Raising a lower bound with T1 and T2 operators, a few at a time: 4 electrons in 4 orbitals of C₆ as a straight chain with spacing 1.60 Å

C₆, as a straight chain with spacing 1.60 Å. It lies along z. We keep 4 electrons in 4 localized RHF/6-31G orbitals, and freeze the other 32. Filled in the mean field: 1 = s(C1), 2 = πx(C1–C2). Empty: 3 = py(C1), 4 = πx*(C1–C2).

Let a_p and b_p remove an up and a down electron from orbital p, and E_pq = a_p†a_q + b_p†b_q. Then H = Σ h_pq E_pq + ½ Σ (pq|rs) (E_pq E_rs − δ_qr E_ps) is defined by these rounded integrals, with h_pq = h_qp and (pq|rs) = (qp|rs) = (rs|pq). Any others are set to zero. That can drop small repulsion integrals. With that and the rounding, this H is only a model of the active space. Energies are in millihartree.
h11 = −2003, h22 = −1519, h33 = −1683, h44 = −1379, h24 = −243
(11|11) = 628, (11|22) = 385, (11|33) = 549, (11|44) = 420, (22|22) = 408, (22|33) = 390, (22|44) = 428, (33|33) = 569, (33|44) = 418, (44|44) = 464
(12|12) = 46, (13|13) = 103, (14|14) = 60, (23|23) = 14, (24|24) = 144, (34|34) = 17
(11|24) = 148, (33|24) = 109, (44|24) = −2
(12|14) = 51, (23|34) = 13

E₀ is the lowest energy of this finite-basis H for N↑ = 2 up and N↓ = 2 down electrons. Write u_p = a_p†a_p and d_p = b_p†b_p for the occupations. ⟨H⟩ is linear in the moments, the expectation values of normal-ordered products, which make up the reduced density matrices (RDMs). As H is real, we can take the state to be real, so that a product and its adjoint have the same moment. We also average every state over exchanging up and down, so that ⟨d1⟩ = ⟨u1⟩ and so on. Minimizing ⟨H⟩ over all values of the moments that meet a chosen set of necessary conditions is a semidefinite program, and gives a lower bound (the variational 2-RDM method, or bootstrap).

The N-representability conditions that we impose are:
- Sum rules: ⟨(N↑ − 2)X⟩ = ⟨(N↓ − 2)X⟩ = 0, where X is 1, a_p†a_q or b_p†b_q.
- The square O†O has ⟨O†O⟩ ≥ 0 for every real combination O of the operators in a chosen basis, so that their moment matrix ⟨A†B⟩ is positive semidefinite. It has a block for each way of changing N↑ and N↓, up to exchanging them: a†a (with b†b and 1), a†b, aa, ba, a†a†, a†b†, a and a†. Complete blocks give the P (pair), Q (hole pair) and G (particle–hole) conditions.

For a cubic operator O, the three-body terms cancel in the anticommutator {O†, O} = O†O + OO†, which we take as its square. So ⟨{O†, O}⟩ ≥ 0 is one more condition on the same moments (Erdahl). Cubic operators in the basis get blocks of their own, with entries ⟨{A†, B}⟩. The blocks are a†aa (with b†ba) and b†aa, which if complete give the T2 condition, and aaa and baa, which give T1. As in the T2′ condition, block a†aa can also take linear operators L′ and L″, through ⟨(O + L′)†(O + L′) + (O + L″)(O + L″)†⟩ ≥ 0. We still write this as ⟨{O†, O}⟩, counting L′ and L″ among O's terms and marking them, as in a1′ and a1″.

This H is small enough to diagonalize, so we do that first. To make a trial state, we take the main kets of the exact lowest state, and optimize and round their amplitudes. This trial state, which we don't normalize, gives an upper bound. In its kets, pq creates the singlet pair a_p†b_q† + a_q†b_p†, and pp creates a_p†b_p†.
ψ = 200|11 22⟩ − 58|11 44⟩ − 30|22 33⟩ + 9|33 44⟩ − 8|22 44⟩ − 2|11 24⟩ − 2|11 33⟩
Its energy is U ≈ −4619.610, and its correlation energy, counted from its first ket, is 60. The orbitals hold 1.95, 1.84, 0.04 and 0.16 electrons, each rounded separately. By the gap we mean U minus the lower bound, and by a gain or loss a rise or fall of the lower bound. We also use E₀ to judge our progress and decide when to stop.

We start with every linear and quadratic operator in the basis. The bound is then −4621.383.

At each step we look for single operators or small groups that would rule out the current minimizer, and shortlist them, mainly by cheap estimates that use ψ. We try each candidate by solving again, and keep the one that raises the bound most per operator. Those that we show or work through are picked afterwards: the winner, and a sample that favours large gains and violations. Choices are made before rounding, and ties or very near ties are broken arbitrarily. Gains, losses and computed bounds follow from the rounded gaps, so a very small gain or loss shows as zero. Moments, matrix entries, weights and other diagnostics are each rounded from unrounded values, so they can disagree in the last digits, or show as zero when small. Numbers are computed in floating point unless they are called proved. Proved bounds are rounded outwards, and the windows between them come from the printed numbers, as do percentages. By the minimizer we mean the optimal moments, taken near their analytic centre if they aren't unique.

If a square averages to −v at the minimizer, forcing it up to zero should raise the bound by about kv²/2, where k is its stiffness. A new operator often gains more than that, since it allows other squares too. One extra solve gives the stiffness of every square: 1/k = gᵀ(∇²Φ)⁻¹g, where g is the gradient of that average with respect to the independent moments, and Φ = −μ Σ log det is the interior-point solver's barrier, summed over the blocks and scalar inequalities, at the central path's point with μ = gap/200.

Step 1. The gap is 1.773. We try 22 candidates, and show 11.
(a) The minimizer has ⟨u3d4⟩ = 0.018 (0.002 in ψ) and ⟨a3†b3†b4a4⟩ = 0.017 (0.008 in ψ; coefficient 34 in ⟨H⟩, counting every term with this moment). For A = b4†a3a2, B = b3†a4a2 and C = b2†a4a3,
⟨{A†, A}⟩ = ⟨u4⟩ + ⟨u2u3⟩ − ⟨u2d4⟩ − ⟨u3d4⟩ = 0.070
⟨{A†, B}⟩ = −⟨a3†b3†b4a4⟩ = −0.017, ⟨{B†, B}⟩ = ⟨u3⟩ + ⟨u2u4⟩ − ⟨u2d3⟩ − ⟨u3d4⟩ = −0.002
⟨{A†, C}⟩ = ⟨a2†b2†b4a4⟩ = −0.264, ⟨{B†, C}⟩ = −⟨a2†b2†b3a3⟩ = 0.028, ⟨{C†, C}⟩ = ⟨u2⟩ − ⟨u2d3⟩ − ⟨u2d4⟩ + ⟨u3u4⟩ = 0.92
So O = A + 0.9B + 0.3C has ⟨{O†, O}⟩ = −0.023, against 0.0094 in ψ.
Adding b2†a4a3, b3†a4a2 and b4†a3a2 would give the enlarged matrix the lowest eigenvalue −0.013, whose eigenvector's square has stiffness 3000, which suggests a gain of 0.25. They gain 0.870, and separately they gain 0.000, 0.200 and 0.000.
(b) The minimizer has ⟨u3d4⟩ = 0.018 (0.002 in ψ). For A = b3†a4a2,
⟨{A†, A}⟩ = ⟨u3⟩ + ⟨u2u4⟩ − ⟨u2d3⟩ − ⟨u3d4⟩ = −0.0019
So O = A has ⟨{O†, O}⟩ = −0.0019, against 0.0015 in ψ.
Adding b3†a4a2 would give eigenvalue −0.0019 and stiffness 90000, so we expect 0.16. It gains 0.200.
(c) The minimizer has ⟨a1†b1†b2a2⟩ = 0.022 (0.012 in ψ; coefficient 92 in ⟨H⟩) and ⟨u2d2⟩ = 0.917 (0.922 in ψ). For A = b2a4a2 and B = b1a4a1,
⟨{A†, A}⟩ = 1 − 2⟨u2⟩ − ⟨u4⟩ + ⟨u2u4⟩ + ⟨u2d2⟩ + ⟨u2d4⟩ = −0.001
⟨{A†, B}⟩ = ⟨a1†b1†b2a2⟩ = 0.022, ⟨{B†, B}⟩ = 1 − 2⟨u1⟩ − ⟨u4⟩ + ⟨u1u4⟩ + ⟨u1d1⟩ + ⟨u1d4⟩ = 0.07
So O = A − 0.3B has ⟨{O†, O}⟩ = −0.0079, against 0.0031 in ψ.
Adding b1a4a1 and b2a4a2 would give eigenvalue −0.0077 and stiffness 18000, so we expect 0.53. They gain 0.560, and separately they gain 0.000 and 0.066.
Gains from other candidates: b3†b4a2 → 0.112; b1†a3a1 → 0.030; b1†a3a2 and b2†a3a1 → 0.560; b3†a4a2 and b4†a3a2 → 0.635; b2a2a1, b3a3a1 and b4a4a1 → 0.870; b3a3a1 → 0.200; b3a3a1 and b4a4a1 → 0.635; b1a4a2 → 0.030.
We keep b3†a4a2 and b4†a3a2.

The dual solution is a certificate: it writes ⟨H⟩ as the bound plus nonnegative terms, such as weighted squares. A term's slack is its value in ψ, so the slacks add up to the gap and show where the bound, or ψ, falls short. In a tight certificate, an operator's square can therefore have a large weight only if the operator nearly annihilates ψ. A certificate's split into squares isn't unique, so squares that we quote in different places can come from different splits.

Step 2. The gap is 1.138. We try 22 candidates, and show 9.
Slack in each block or other part of the certificate, leaving out any that rounds to zero: a†a 0.40, ba 0.19, a†b† 0.38, b†aa 0.17.
(a) The minimizer has ⟨u2d2⟩ = 0.917 (0.922 in ψ) and ⟨u4⟩ = 0.0808 (0.0791 in ψ). For A = b2a4a2 and B = b1a4a1,
⟨{A†, A}⟩ = 1 − 2⟨u2⟩ − ⟨u4⟩ + ⟨u2u4⟩ + ⟨u2d2⟩ + ⟨u2d4⟩ = 0.0004
⟨{A†, B}⟩ = ⟨a1†b1†b2a2⟩ = 0.015, ⟨{B†, B}⟩ = 1 − 2⟨u1⟩ − ⟨u4⟩ + ⟨u1u4⟩ + ⟨u1d1⟩ + ⟨u1d4⟩ = 0.06
So O = A − 0.2B has ⟨{O†, O}⟩ = −0.0032, against 0.00066 in ψ.
Adding b1a4a1 and b2a4a2 would give eigenvalue −0.0031 and stiffness 27000, so we expect 0.13. They gain 0.106, though neither helps alone.
(b) The minimizer has ⟨u3d4⟩ = 0.021 (0.002 in ψ), ⟨u2u3⟩ = 0.005 (0.020 in ψ), ⟨u2⟩ = 0.92, ⟨u4⟩ = 0.081, ⟨u2d3⟩ = 0.01, ⟨u2d4⟩ = 0.001, ⟨u3u4⟩ = 0.02 and ⟨a2†b2†b4a4⟩ = −0.266. For O = b4†a3a2 + 0.3 b2†a4a3,
⟨{O†, O}⟩ = [⟨u4⟩ + ⟨u2u3⟩ − ⟨u2d4⟩ − ⟨u3d4⟩] + 0.09[⟨u2⟩ − ⟨u2d3⟩ − ⟨u2d4⟩ + ⟨u3u4⟩] + 0.6⟨a2†b2†b4a4⟩ = 0.0640 + 0.0836 − 0.1596 = −0.0120, against 0.017 in ψ.
Adding b2†a4a3 would give eigenvalue −0.015 and stiffness 680, so we expect 0.077. It gains 0.235.
(c) The minimizer has ⟨u1u4⟩ = 0.059 (0.076 in ψ) and ⟨u1d4⟩ = 0.059 (0.076 in ψ). For A = b4a4a1, B = b2a2a1 and C = b2a4a1,
⟨{A†, A}⟩ = 1 − ⟨u1⟩ − 2⟨u4⟩ + ⟨u1u4⟩ + ⟨u1d4⟩ + ⟨u4d4⟩ = 0.063
⟨{A†, B}⟩ = ⟨a2†b2†b4a4⟩ = −0.266, ⟨{B†, B}⟩ = 1 − ⟨u1⟩ − 2⟨u2⟩ + ⟨u1u2⟩ + ⟨u1d2⟩ + ⟨u2d2⟩ = 0.93
⟨{A†, C}⟩ = −⟨a2†a4⟩ + ⟨d1a2†a4⟩ + ⟨d4a2†a4⟩ = 0.000, ⟨{B†, C}⟩ = −⟨a2†a4⟩ + ⟨u1a2†a4⟩ + ⟨d2a2†a4⟩ = −0.01, ⟨{C†, C}⟩ = 1 − ⟨u1⟩ − ⟨u2⟩ − ⟨u4⟩ + ⟨u1u4⟩ + ⟨u1d2⟩ + ⟨u2d4⟩ = 0.00
So O = A + 0.3B + 0.3C has ⟨{O†, O}⟩ = −0.015, against 0.017 in ψ.
Adding b2a2a1, b2a4a1 and b4a4a1 would give eigenvalue −0.013 and stiffness 590, so we expect 0.050. They gain 0.099, though none of them helps alone.
Gains from other candidates: a4†a2a1 and b2†b4a1 → 0.008; b4†a4a3 → 0.063; b2a2a1, b3a3a1 and b4a4a1 → 0.235; b2a2a1 and b4a4a1 → 0.007; b4a3a1 and b1a3a2 → 0.154; b3a4a1 and b1a4a3 → 0.105.
We keep b2†a4a3, which takes two electrons from py(C1) and πx*(C1–C2) and puts one into πx(C1–C2).

Step 3. The gap is 0.903. We try 22 candidates, and show 11.
Terms with most slack, taking at most one from each block: the square of a2†a4 + b2†b4 − 0.45 u4 + 0.6 + … with weight 94 has 0.38; the square of a1†b1† + 0.15 a3†b3† + 0.08 a2†b4† + 0.08 a4†b2† + … with weight 611 has 0.27; the square of b4a4 − 0.66 b4a2 − 0.66 b2a4 + 0.28 b2a2 + … with weight 63 has 0.13.
The minimizer has ⟨u3⟩ = 0.027 (0.022 in ψ) and ⟨a2†b3†b4a3⟩ = −0.004 (0.000 in ψ; coefficient 52 in ⟨H⟩). For A = b3a4a1 and B = b2a3a1,
⟨{A†, A}⟩ = 1 − ⟨u1⟩ − ⟨u3⟩ − ⟨u4⟩ + ⟨u1u4⟩ + ⟨u1d3⟩ + ⟨u3d4⟩ = 0.0004
⟨{A†, B}⟩ = ⟨a2†b3†b4a3⟩ = −0.0037, ⟨{B†, B}⟩ = 1 − ⟨u1⟩ − ⟨u2⟩ − ⟨u3⟩ + ⟨u1u3⟩ + ⟨u1d2⟩ + ⟨u2d3⟩ = 0.0028
So O = A + 0.7B has ⟨{O†, O}⟩ = −0.0034, against 0 in ψ.
Adding b2a3a1 and b3a4a1 would give eigenvalue −0.0023 and stiffness 49000, so we expect 0.13. They gain 0.128, though neither helps alone.
Other candidates:
add | lowest eigenvector of the enlarged matrix | eigenvalue −v | eigenvector's square in ψ | k | kv²/2 | gain
b4†b2a4 | b4†b2a4 | −0.00021 | 0.00018 | 120000 | 0.003 | 0.004
b1†a3a2, b1†a4a3, b2†a3a1, b4†a3a1 | 0.8 b2†a3a1 − 0.5 b4†a3a1 + 0.1 b1†a3a2 − 0.03 b1†a4a3 | −0.0028 | 0.00032 | 73000 | 0.29 | 0.423
b1†a3a2, b2†a3a1, b4†a3a1 | 0.9 b2†a3a1 − 0.3 b4†a3a1 + 0.2 b1†a3a2 | −0.0024 | 0.00045 | 58000 | 0.17 | 0.203
b3†a4a3, b4†a4a2 | 0.8 b4†a4a2 − 0.7 b3†a4a3 | −0.0024 | 0 | 40000 | 0.12 | 0.114
b4†a4a3 | 0.9 b4†a4a3 − 0.4 b3†a4a2 + … | −0.00090 | 0.00031 | 190000 | 0.077 | 0.072
b3a2a1, b4a3a1 | 0.8 b4a3a1 + 0.7 b3a2a1 | −0.0024 | 0 | 40000 | 0.12 | 0.114
b4a2a1 | b4a2a1 | −0.00020 | 0.000090 | 120000 | 0.002 | 0.003
b4a3a1, b1a3a2 | 0.7 b1a3a2 + 0.7 b4a3a1 | −0.0017 | 0 | 92000 | 0.13 | 0.177
b4a3a1, b1a3a2, b1a4a3 | 0.7 b1a3a2 − 0.5 b1a4a3 + 0.5 b4a3a1 | −0.0028 | 0 | 46000 | 0.18 | 0.230
b1a3a2, b1a4a3 | 0.7 b1a4a3 − 0.7 b1a3a2 | −0.0019 | 0 | 110000 | 0.20 | 0.116
We keep b1†a3a2, b1†a4a3, b2†a3a1 and b4†a3a1. To see why b4†a3a1 and b1†a4a3 go together, note that (b4†a3a1)†|22 44⟩ = (b1†a4a3)†|11 22⟩. These kets have amplitudes −8 and 200 in ψ, so they cancel in the adjoint of b4†a3a1 + 0.04 b1†a4a3. Its square averages to 0.000061 in ψ, against 0.0015 for b4†a3a1 alone. The new certificate has b1†a4a3 in the square of b2†a3a1 − 0.93 b4†a3a1 + 0.14 b1†a3a2 − 0.04 b1†a4a3, with weight 163.

Step 4. The gap is 0.480. We try 22 candidates, and show 9.
Slack by part: a†a 0.206, a†b 0.004, ba 0.106, a†b† 0.126, b†aa 0.038.
Terms with most slack: the square of a2†a4 + b2†b4 + 0.29 a4†a2 + 0.29 b4†b2 + … with weight 133 has 0.19; the square of a1†b1† + 0.15 a3†b3† + 0.12 a2†b2† + 0.08 a4†b4† + … with weight 578 has 0.13; the square of b4a2 + b2a4 + 0.2 b3a3 + 0.05 b4a4 + … with weight 29 has 0.08.
(a) The minimizer has ⟨u2d3⟩ = 0.024 (0.020 in ψ). For A = b2†a3a2, B = b4†a3a2 and C = b2†a4a3,
⟨{A†, A}⟩ = ⟨u2⟩ + ⟨u2u3⟩ − ⟨u2d2⟩ − ⟨u2d3⟩ = −0.0003
⟨{A†, B}⟩ = ⟨a2†a4⟩ − ⟨d2a2†a4⟩ − ⟨d3a2†a4⟩ = −0.0008, ⟨{B†, B}⟩ = ⟨u4⟩ + ⟨u2u3⟩ − ⟨u2d4⟩ − ⟨u3d4⟩ = 0.099
⟨{A†, C}⟩ = ⟨d2a2†a4⟩ − ⟨u3a2†a4⟩ = −0.0093, ⟨{B†, C}⟩ = ⟨a2†b2†b4a4⟩ = −0.265, ⟨{C†, C}⟩ = ⟨u2⟩ − ⟨u2d3⟩ − ⟨u2d4⟩ + ⟨u3u4⟩ = 0.90
So O = A + 0.2B + 0.06C has ⟨{O†, O}⟩ = −0.00090, against 0.00073 in ψ.
Adding b2†a3a2 would give eigenvalue −0.0014 and stiffness 100000, so we expect 0.10. It gains 0.106.
(b) The minimizer has ⟨d1a2†a4⟩ = −0.0096 (−0.0064 in ψ; coefficient 592 in ⟨H⟩) and ⟨u1d2⟩ = 0.895 (0.901 in ψ). For A = b1†b4a1 and B = b1†b2a1,
⟨{A†, A}⟩ = ⟨u1⟩ − ⟨u1u4⟩ − ⟨u1d1⟩ + ⟨u1d4⟩ = 0.0007
⟨{A†, B}⟩ = −⟨u1a2†a4⟩ + ⟨d1a2†a4⟩ = −0.0020, ⟨{B†, B}⟩ = ⟨u1⟩ − ⟨u1u2⟩ − ⟨u1d1⟩ + ⟨u1d2⟩ = 0.0012
So O = A + 0.9B has ⟨{O†, O}⟩ = −0.0019, against 0 in ψ.
Adding b1†b2a1 and b1†b4a1 would give eigenvalue −0.0010 and stiffness 240000, so we expect 0.12. They gain 0.063, though neither helps alone.
Gains from other candidates: b1†a3a1 → 0.028; b2†a3a2 and b4†a4a3 → 0.209; b3†a4a3 and b4†a4a2 → 0.081; b4†a4a3 → 0.074; b4a2a1 and b2a4a1 → 0.101; b2a3a1, b4a3a1 and b3a4a1 → 0.129; b2a4a1 → 0.015.
We keep b2†a3a2, which takes two electrons from πx(C1–C2) and py(C1) and puts one into πx(C1–C2). The new certificate has b2†a3a2 in the square of b2†a3a2 + 0.55 b3†a4a2 + 0.27 b4†a3a2 + 0.08 b2†a4a3, with weight 85.

Step 5. The gap is 0.374. We try 22 candidates.
As a check, we then solve for each operator not yet in block b†aa, with these gains: b1†a2a1 → 0.000; b1†a3a1 → 0.006; b1†a4a1 → 0.000; b1†a4a2 → 0.000; b2†a2a1 → 0.000; b2†a4a1 → 0.000; b2†a4a2 → 0.000; b3†a2a1 → 0.014; b3†a3a1 → 0.000; b3†a4a1 → 0.002; b3†a3a2 → 0.000; b3†a4a3 → 0.000; b4†a2a1 → 0.000; b4†a4a1 → 0.000; b4†a4a2 → 0.000; b4†a4a3 → 0.103.
And for each not yet in block baa: b1a2a1 → 0.000; b2a2a1 → 0.000; b3a2a1 → 0.000; b4a2a1 → 0.005; b1a3a1 → 0.000; b2a3a1 → 0.000; b3a3a1 → 0.000; b4a3a1 → 0.000; b1a4a1 → 0.000; b2a4a1 → 0.000; b3a4a1 → 0.000; b4a4a1 → 0.000; b1a3a2 → 0.000; b2a3a2 → 0.000; b3a3a2 → 0.000; b4a3a2 → 0.000; b1a4a2 → 0.000; b2a4a2 → 0.000; b3a4a2 → 0.000; b4a4a2 → 0.000; b1a4a3 → 0.000; b2a4a3 → 0.000; b3a4a3 → 0.000; b4a4a3 → 0.000.
The best of these is also the best of our candidates. We keep b4†a4a3, which takes two electrons from py(C1) and πx*(C1–C2) and puts one into πx*(C1–C2).

Step 6. The gap is 0.271. We try 22 candidates, and show 11.
(a) The minimizer has ⟨u2d3⟩ = 0.0230 (0.0203 in ψ). For A = b1†a2a1 and B = b3†a3a2,
⟨{A†, A}⟩ = ⟨u1⟩ + ⟨u1u2⟩ − ⟨u1d1⟩ − ⟨u1d2⟩ = −0.00006
⟨{A†, B}⟩ = ⟨a1†b3†b1a3⟩ = −0.00020, ⟨{B†, B}⟩ = ⟨u3⟩ + ⟨u2u3⟩ − ⟨u2d3⟩ − ⟨u3d3⟩ = 0
So O = A + 0.9B has ⟨{O†, O}⟩ = −0.00042, against 0 in ψ.
Adding b1†a2a1 and b3†a3a2 would give eigenvalue −0.00023 and stiffness 480000, so we expect 0.013. They gain 0.032, and separately they gain 0.003 and 0.000.
(b) The minimizer has ⟨u1u3⟩ = 0.0008 (0.0001 in ψ). For A = b1†b3a1,
⟨{A†, A}⟩ = ⟨u1⟩ − ⟨u1u3⟩ − ⟨u1d1⟩ + ⟨u1d3⟩ = −0.00011
So O = A has ⟨{O†, O}⟩ = −0.00011, against 0 in ψ.
Adding b1†b3a1 would give eigenvalue −0.00011 and stiffness 790000, so we expect 0.005. It gains 0.004.
(c) The minimizer has ⟨u2d3⟩ = 0.0230 (0.0203 in ψ). For A = b2†a3a1, B = b1†a3a2 and C = b3†a2a1,
⟨{A†, A}⟩ = ⟨u2⟩ + ⟨u1u3⟩ − ⟨u1d2⟩ − ⟨u2d3⟩ = 0.00170
⟨{A†, B}⟩ = −⟨a1†b1†b2a2⟩ = −0.01234, ⟨{B†, B}⟩ = ⟨u1⟩ − ⟨u1d2⟩ − ⟨u1d3⟩ + ⟨u2u3⟩ = 0.0986
⟨{A†, C}⟩ = −⟨a2†b2†b3a3⟩ = 0.0042, ⟨{B†, C}⟩ = ⟨a1†b1†b3a3⟩ = −0.149, ⟨{C†, C}⟩ = ⟨u3⟩ + ⟨u1u2⟩ − ⟨u1d3⟩ − ⟨u2d3⟩ = 0.90
So O = A + 0.16B + 0.02C has ⟨{O†, O}⟩ = −0.00015, against 0.000062 in ψ.
Adding b3†a2a1 would give eigenvalue −0.00023 and stiffness 290000, so we expect 0.008. It gains 0.017.
Gains from other candidates: b1†a2a1 → 0.003; b1†a3a1 → 0.001; b1†a4a1 and b3†a4a3 → 0.018; b3a2a1 and b3a4a1 → 0.001; b3a2a1 and b1a3a2 → 0.018; b2a3a1 and b3a4a1 → 0.000; b3a4a1 and b1a4a3 → 0.032; b1a3a2 → 0.002.
We keep b3†a2a1, which takes two electrons from s(C1) and πx(C1–C2) and puts one into py(C1). The new certificate has b3†a2a1 in the square of b2†a3a1 − 0.86 b4†a3a1 + 0.15 b1†a3a2 + 0.005 b3†a2a1 + …, with weight 236.

Step 7. The gap is 0.254. We try 20 candidates, and show 8.
Slack by part: a†a 0.045, a†b 0.001, ba 0.037, a†b† 0.088, b†aa 0.083.
Terms with most slack: the square of a1†b1† + 0.15 a3†b3† + 0.13 a2†b2† + 0.08 a4†b4† + … with weight 599 has 0.09; the square of b2†a3a2 + 0.93 b4†a4a3 + 0.15 b4†a3a2 + 0.06 b2†a4a3 + … with weight 139 has 0.06.
add | eigenvector | −v | in ψ | k | kv²/2 | gain
b1†b3a1 | b1†b3a1 | −0.000063 | 0 | 1100000 | 0.002 | 0.003
b3†a4a1 | 0.9 b4†a3a1 − 0.4 b2†a3a1 − 0.06 b1†a3a2 + 0.05 b3†a4a1 + … | −0.00017 | 0.000067 | 400000 | 0.006 | 0.030
b3a2a1, b2a3a1 | 0.9 b3a2a1 + 0.5 b2a3a1 | −0.000055 | 0 | 51000 | <0.001 | 0.000
b3a2a1, b2a3a1, b1a3a2 | 0.7 b1a3a2 − 0.7 b3a2a1 − 0.2 b2a3a1 | −0.00011 | 0 | 1000000 | 0.006 | 0.024
b3a2a1, b1a3a2 | 0.8 b1a3a2 − 0.6 b3a2a1 | −0.00010 | 0 | 2100000 | 0.011 | 0.023
b3a4a1, b1a4a3 | 0.9 b1a4a3 + 0.4 b3a4a1 | −0.000072 | 0 | 1200000 | 0.003 | 0.016
b1a3a2, b1a4a3 | 0.7 b1a3a2 − 0.7 b1a4a3 | −0.000052 | 0 | 630000 | 0.001 | 0.006
b1a4a3 | b1a4a3 | −0.000030 | 0 | 2100000 | 0.001 | 0.002
We keep b3†a4a1, which takes two electrons from s(C1) and πx*(C1–C2) and puts one into py(C1). The new certificate has b3†a4a1 in the square of b2†a3a1 − 0.89 b4†a3a1 + 0.15 b1†a3a2 − 0.03 b3†a4a1 + …, with weight 230, and its cross terms with b3†a4a1 supply 15 of the coefficient 52 of ⟨a2†b4†b3a3⟩ in ⟨H⟩.

Step 8. The gap is 0.224. We try 18 candidates, and show 8.
add | eigenvector | −v | in ψ | k | kv²/2 | gain
b1†b3a1 | b1†b3a1 | −0.000087 | 0 | 1100000 | 0.004 | 0.002
b1†a2a1 | b1†a2a1 | −0.000046 | 0 | 2100000 | 0.002 | 0.002
b1†a2a1, b3†a3a2 | 0.9 b1†a2a1 + 0.5 b3†a3a2 | −0.00013 | 0 | 1000000 | 0.008 | 0.024
b1†a4a1 | b1†a4a1 | −0.000041 | 0 | 2200000 | 0.002 | 0.001
b1†a4a1, b3†a4a3 | 0.9 b1†a4a1 − 0.4 b3†a4a3 | −0.00010 | 0 | 2400000 | 0.012 | 0.018
b3a2a1, b1a3a2 | 0.9 b1a3a2 − 0.4 b3a2a1 | −0.00010 | 0 | 2400000 | 0.012 | 0.018
b3a4a1, b1a4a3 | 0.9 b1a4a3 + 0.5 b3a4a1 | −0.00013 | 0 | 1000000 | 0.008 | 0.024
b1a4a3 | b1a4a3 | −0.000046 | 0 | 2100000 | 0.002 | 0.002
We keep b1†a2a1 and b3†a3a2.

Step 9. The gap is 0.200. We try 15 candidates, and show 4.
Gains from some candidates: u2a1, b1†b3a3, b1†b4a4 and a1″ → 0.016; b2†a4a2 and b3†a4a3 → 0.001; b3a2a1, b2a3a1, b1a3a2 and b1a4a3 → 0.003; b3a2a1 and b1a3a2 → 0.002.
A larger group can help where its members can't. So when progress is slow, we may also add many of a block's operators at once, and repeatedly drop those that the certificate needs least. Of the groups along the way that are small enough for one step (never over 14) and keep over 15% of the gain that the pruning starts with, we take the one that gains most per operator. Blocks that are hardly violated or lack fewer than four operators are left out. A dash means that the operators added gain too little to be worth pruning, or that pruning left no such group. In block a†aa the pruning starts from only 64 of the missing operators.
block | lowest eigenvalue if complete | missing operators | gain from all | group left by pruning | its gain | per operator
a†aa | −0.0012 | 96 | 0.177 | a4†a2a1, d1a1, b1†b3a3, b1†b4a4, d2a1, b2†b4a1, d4a1, a1″ | 0.080 | 0.010
b†aa | −0.00011 | 11 | 0.008 | – | – | –
baa | −0.00011 | 24 | 0.008 | – | – | –
We keep a4†a2a1, d1a1, b1†b3a3, b1†b4a4, d2a1, b2†b4a1, d4a1 and a1″.

Step 10. The gap is 0.120. We try 22 candidates, and show 7.
Slack by part: a†a 0.005, a†b 0.001, ba 0.029, a†b† 0.032, a†aa 0.023, b†aa 0.030.
add | eigenvector | −v | in ψ | k | kv²/2 | gain
u2a1, b1†b4a2 | 0.7 a1″ − 0.4 d1a1 + 0.4 d4a1 − 0.3 b1†b4a2 + … | −0.00017 | 0.00012 | 1300000 | 0.019 | 0.027
a2†a4a1 | 0.9 a1″ − 0.3 d1a1 + 0.3 d4a1 − 0.011 a2†a4a1 + … | −0.000011 | 0.00011 | 30000000 | 0.002 | 0.002
a2†a4a1, b1†b2a4, d3a1 | 0.6 a1″ − 0.4 d1a1 + 0.4 d4a1 + 0.3 d2a1 + … | −0.00020 | 0.00011 | 1600000 | 0.032 | 0.036
b1†b4a2 | 0.8 a1″ − 0.3 d1a1 − 0.3 b1†b4a2 + 0.3 d4a1 + … | −0.000090 | 0.000087 | 2900000 | 0.012 | 0.015
b1†a3a1 | 0.7 b1†a3a1 + 0.7 b4†a4a3 + 0.2 b2†a3a2 − 0.07 b3†a4a2 + … | −0.00021 | 0.000029 | 270000 | 0.006 | 0.004
b2†a4a2 | 0.8 b1†a2a1 + 0.5 b3†a3a2 + 0.2 b2†a4a2 | −0.000020 | 0 | 1700000 | <0.001 | 0.001
b1a3a2, b1a4a3 | 0.7 b1a3a2 − 0.7 b1a4a3 | −0.00023 | 0 | 270000 | 0.007 | 0.009
We keep b1†b4a2, which takes two electrons from πx(C1–C2) and πx*(C1–C2) and puts one into s(C1).

With 22 operators added, the bound is −4619.715 and the gap is 0.105. We stop here, because little is left to gain in this way.

To judge what completing one block would gain, we can add up kv²/2 over the negative eigenvectors that it would have at the last minimizer:
block | lowest eigenvalue | Σ kv²/2 | gain
a†aa | −0.00084 | 0.22 | 0.082
b†aa | −0.00053 | 0.023 | 0.039
aaa | 0 | 0 | 0.000
baa | −0.00053 | 0.023 | 0.039
Completing every cubic block would leave a gap of 0.022.

To see which of the first 9 choices still matter, we take each out of the final basis in turn:
operators | gain when added | loss if removed now
b3†a4a2, b4†a3a2 | 0.635 | 0.063
b2†a4a3 | 0.235 | 0.117
b1†a3a2, b1†a4a3, b2†a3a1, b4†a3a1 | 0.423 | 0.217
b2†a3a2 | 0.106 | 0.190
b4†a4a3 | 0.103 | 0.138
b3†a2a1 | 0.017 | 0.024
b3†a4a1 | 0.030 | 0.020
b1†a2a1, b3†a3a2 | 0.024 | 0.005
a4†a2a1, d1a1, b1†b3a3, b1†b4a4, d2a1, b2†b4a1, d4a1, a1″ | 0.080 | 0.095

Call an orbital full if it holds over 1.5 electrons in ψ, empty if under 0.5, and otherwise half-full. This is what the bound loses when a whole class of operators is taken out of the basis, leaving aside the constant and any linear operators:
takes electrons from | puts them into | operators | loss
full, full | empty | 2 | 0.047
full, full | full | 3 | 0.119
empty, full | full | 5 | 0.495
empty, empty | full | 4 | 0.425
empty, full | empty | 6 | 0.765
empty, empty | empty | 1 | 0.138

The sum-of-squares certificate for the conditions that we chose, rounded to rational numbers and verified in exact arithmetic, proves E₀ ≥ −4619.716. These are some of its main squares:
weight | operator | slack
295 | a2†b4 − 0.49 a1†b1 + 0.37 a4†b4 + 0.3 a2†b2 + … | 0.001
151 | a1†b1† + 0.48 a2†b2† + 0.18 a4†b4† + 0.15 a3†b3† + … | 0.019
62 | b4a4 + 0.31 b3a3 + 0.29 b2a2 + 0.08 b1a1 + … | 0.027
173 | b2†a3a2 + 0.95 b4†a4a3 + 0.09 b4†a3a2 + 0.05 b2†a4a3 + … | 0.026
169 | b4†a3a1 − 0.98 b2†a3a1 − 0.14 b1†a3a2 + 0.04 b1†a4a3 + … | 0.001
167 | a1″ − 0.43 d1a1 + 0.41 d4a1 + 0.39 d2a1 + … | 0.024
Note that b4a4|11 44⟩ = b2a2|11 22⟩. These kets have amplitudes −58 and 200 in ψ, so they cancel in b4a4 + 0.29 b2a2. Its square averages to 0.0016 in ψ, against 0.079 for b4a4 alone.
Since b4†a3a1 takes an electron from the nearly empty py(C1), and its adjoint puts an electron into the nearly full s(C1), both nearly annihilate ψ, and its square averages to only 0.0015 there.
Note that d2a1|11 22⟩ = d1a1|11 22⟩. So this ket of ψ is annihilated by d2a1 − d1a1. Its square averages to 0.10 in ψ, against 0.92 for d2a1 alone.

With the trial state, we have proved −4619.716 ≤ E₀ ≤ −4619.610, a window of 0.106, or 0.18% of ψ's correlation energy. Our earlier diagonalization gave E₀ ≈ −4619.627, so the lower bound is off by 0.089 and the upper by 0.017.